Temple's bound for an excited level of H₁₀⁹⁺ as a twisted pentagonal prism

Nuclei 1–5 (charge 1) are at height z = 0.9, 1.275 from the z axis, at azimuths 9°, 81°, …, 297°; nuclei 6–10 (charge 1) are at height z = −0.9, 1.275 from the z axis, at azimuths −9°, 63°, …, 279°. They are held fixed. An electron in ℝ³, at distances r₁, …, r₁₀ from them, has H = −½Δ − 1/r₁ − … − 1/r₁₀ in atomic units. We enclose the lowest level E that transforms like z under D₅, about the centroid, from a trial function's mean ⟨H⟩ and variance σ².

Bounds are rounded outwards (lower ones down, upper ones up), and gaps come from the printed numbers. Each basis's ⟨H⟩ and Eckart's numerator are rounded up, and ρ and Eckart's denominator down.

The point group D₅ makes all 10 sites equivalent. The distances, which the sums use unrounded, are
site | to 1–10 | others' charge/distance, summed
1 | 1.50 (×2), 1.84, 2.14, 2.43 (×2), 2.55, 2.90, 3.10 | 4.23

All trial functions below have E's symmetry. If ρ is at most the next level of that symmetry, then ⟨(H−E)(H−ρ)⟩ ≥ 0, so E ≥ ⟨H⟩ − σ²/(ρ − ⟨H⟩) once ⟨H⟩ < ρ. Birman–Schwinger with N Sturmian shells on each of the 10 sites and a bounded tail certifies these floors under the first three such levels:
N | lowest | second | third | time
2 | −8.09 | −6.41 | −6.18 | 30 ms
4 | −4.99 | −3.36 | −3.14 | 30 ms
6 | −4.79 | −2.84 | −2.77 | 60 ms
8 | −4.77 | −2.83 | −2.73 | 0.1 s
12 | −4.76 | −2.83 | −2.72 | 1.1 s
16 | −4.754 | −2.821 | −2.711 | 6.7 s
So take ρ = −2.83.

As a first trial function u, add up
e^(−0.25rᵢ²) + 10e^(−1.2rᵢ²) + 3e^(−8rᵢ²) for i = 1–5, and its negative for i = 6–10.
With T = −½Δ and V = T − H, normalized u has ⟨T⟩ = 1.30, ⟨V⟩ = 5.87, ‖Tu‖² = 3.622, 2⟨Tu,Vu⟩ = 18.808 and ⟨V²⟩ = 37.014. So ⟨H⟩ is in [−4.58, −4.57] and σ² = ‖Hu‖² − ⟨H⟩² ≈ 3.622 − 18.808 + 37.014 − 20.919, from unrounded integrals, is at most 0.909, which gives E ≥ −4.58 − 0.909/1.74 ≥ −5.11.

Now give each site Gaussians with exponents 0.025×2.5ʲ, j = 0–32 for s, 0–16 for p, 0–7 for d and 2–5 for f, and keep their combinations of that symmetry; the interval integrals take 57 s. Temple uses the Ritz vector, and Lehmann's bound is Temple's maximized over the basis, which grows in j or in angular momentum, whichever gives the smaller σ². The split is the percentage of σ² within 0.08 of a site, from 0.08 to 0.8, and beyond 0.8 (uncertified).
basis | size | ⟨H⟩ | σ² ≤ | split | Temple | Lehmann | its gap/(−E)
s, j≤4 | 5 | −4.576 | 1.12 | 31/48/21 | −5.22 | −5.05 | 10%
s, j≤7 | 8 | −4.610 | 0.691 | 46/25/29 | −5.00 | −4.90 | 6.1%
sp, j≤7 | 32 | −4.745 | 0.344 | 80/13/7 | −4.93 | −4.86 | 2.4%
sp, j≤11 | 48 | −4.7465 | 0.0920 | 63/12/25 | −4.795 | −4.779 | 0.68%
sp, j≤16 | 68 | −4.74652 | 0.0418 | 17/27/56 | −4.7684 | −4.7561 | 0.20%
spd, j≤16 | 108 | −4.75163 | 0.00708 | 81/7/12 | −4.7554 | −4.7550 | 0.071%
spd, j≤21 | 113 | −4.751639 | 0.00204 | 33/26/41 | −4.75271 | −4.75236 | 0.015%
spdf, j≤21 | 141 | −4.751730 | 0.000644 | 90/4/6 | −4.75207 | −4.75206 | 0.0069%
spdf, j≤26 | 146 | −4.7517309 | 0.000126 | 48/18/34 | −4.751797 | −4.751789 | 0.0012%
spdf, j≤32 | 152 | −4.7517309 | 7.14×10⁻⁵ | 9/32/59 | −4.751769 | −4.751761 | 0.00063%
In the last row Temple's bound is 7.14×10⁻⁵/1.92 ≈ 3.7×10⁻⁵ under ⟨H⟩, and beats the Sturmian floor −4.754.

Raising the top exponent from 5.7×10⁶ to 5.6×10⁸ divides σ² by 5.1 and lifts Temple's bound by 0.00027, while the unrounded ⟨H⟩ moves by less than 10⁻⁹. In the row sp, j≤16, Lehmann's vector cuts Temple's error, measured from −4.7517309, 3.8-fold although only 93% of it is the wanted state; 7% is the last row's second Ritz state, at −2.82.

Leaving out some of the 152 functions moves the two unrounded bounds as follows:
left out | ⟨H⟩ rises by | Lehmann falls by
j>11 | 3.5×10⁻⁶ | 0.025
exponents up to 0.0625 | 1.7×10⁻⁷ | 8.5×10⁻⁷
p | 0.0017 | 0.0042
d | 0.00072 | 0.0011
f | 9.1×10⁻⁵ | 0.00031

The second level's floor from N = 2, −6.41, is under E itself and can't serve as ρ. With ρ = −3.36 from N = 4, Temple's last gap would be 5.1×10⁻⁵ in place of 3.7×10⁻⁵. Lehmann's method with two levels under ρ = −2.72 gives E ≥ −4.751770, no gain. Its floor for the second level of this symmetry is no better than the Sturmian one, which, with the second Ritz value, puts that level in [−2.82100, −2.82033], which is [1.93073, 1.93144] above E. By Eckart's inequality, at most (⟨H⟩ − E)/(ρ − E) ≤ 3.1×10⁻⁵/1.92 ≤ 1.7×10⁻⁵ of the last Ritz vector's squared norm lies outside the true state. Altogether −4.751761 ≤ E ≤ −4.7517309.